Three proposed lower bounds for masses 9, 1 and ∞ and charges −1, −3/2 and 5

In the 3D continuum (ħ = 1), three particles with masses 9, 1 and ∞ and charges −1, −3/2 and 5 have
H = p₁²/18 + p₂²/2 + 3/(2r₁₂) − 5/r₁₃ − 15/(2r₂₃).
E is the bottom of the spectrum, with particle 3 fixed.
Test these claims.
(a) 1/r₁₂ ≥ 1/(r₁₃ + r₂₃) ≥ (1/r₁₃ + 1/r₂₃)/4 lowers both attractions by 3/8, so E ≥ −9·(37/8)²/2 − (57/8)²/2.
(b) In the bare ground state ⟨r₁₂⟩ ≤ 0.2036, so Cauchy–Schwarz bounds 3/(2r₁₂) by (3/2)/0.2036 times its projector, and E ≥ −1125/8 + (3/2)/0.2036.
(c) The state exp(−45r₁₃ − 15r₂₃/2) minimizes the rest of H, and any change to it costs energy, so adding its repulsion gives E ≥ −1125/8 + (3/2)·7.215.

Final and intermediate bounds are rounded outwards (lower ones down, upper ones up) unless marked otherwise, with their coefficients rounded in the safe direction and a claim's repulsion down. Gaps come from the printed bounds.

1. A trial state. Any state's mean energy bounds E from above. Put r₁₂ = x + y, r₁₃ = x + z, r₂₃ = y + z, with volume r₁₂r₁₃r₂₃ dx dy dz. For the weight exp(−αx − βy − γz), let Π = αβγ. In units of 1/Π³, the overlap (the integral of 1) is 2(α + β + γ)(αβ + αγ + βγ) − 4Π, and the integral of 1/r₁₂ is 2α²β² + (α + β + γ)Π. By parts, ψ = e^(−F) has ⟨p²⟩ = ⟨∇²F⟩/2. Take ψ = exp(−7r₁₃/2 − r₂₃/2).
ψ² has (α, β, γ) = (7, 1, 8), Π = 56 and overlap 2·16·71 − 4·56 = 2048. 1/r₁₂ gives 2·7² + 896 = 994, 1/r₁₃ gives 2·56² + 896 = 7168 and 1/r₂₃ gives 2·8² + 896 = 1024.
Then p₁² gives (7/2)·7168 = 25088 and p₂² gives (1/2)·1024 = 512. The kinetic energy is (1/18)·25088 + (1/2)·512 = 14848/9 and the net attraction is −(3/2)·994 + 5·7168 + (15/2)·1024 = 42029.
Multiplying the exponents by λ gives ⟨H⟩ ≤ 0.805556λ² − 20.5219λ. At λ ≈ 12.74, E ≤ −20.5219²/(4·0.805556) ≤ −130.70.

2. A bound that holds. Without 3/(2r₁₂) the ground state is exp(−45r₁₃ − 15r₂₃/2), at −225/2 − 225/8 = −1125/8, and the next level is 675/32 higher. The bare ground state has ⟨r₁₂⟩ = 3/90 + 3/15 − (3·45² + 7·45·(15/2) + 3·(15/2)²)/(2·(105/2)³) ≤ 0.2036, so by Cauchy–Schwarz 3/(2r₁₂) is at least (3/2)/0.2036 times its projector. That lifts this one state and leaves the next level where it is.
E ≥ −1125/8 + min((3/2)/0.2036, 675/32) ≥ −133.26.

3. The claims.
(a) comes to −121.65 (rounded down), and is false: the trial state lies at least 9.05 below it. The second inequality is reversed: at the radii 1/45 and 4/15 its sides are 3.46 and 12.2.
(b) comes to −133.26 (rounded down), and is sound. States orthogonal to the bare one get no repulsion from the projector, and start 675/32 higher, which is at least (3/2)/0.2036 ≈ 7.367.
(c) comes to −129.81 (rounded down), and is false: the trial state lies at least 0.89 below it. A small change costs only at second order, and lowers the repulsion at first order. First-order perturbation theory is an upper bound.

Result: −133.26 ≤ E ≤ −130.70. Relative to the trial state's total binding, 130.70, the gaps are 2.0% (Bazley) and 2.0% (claim (b)).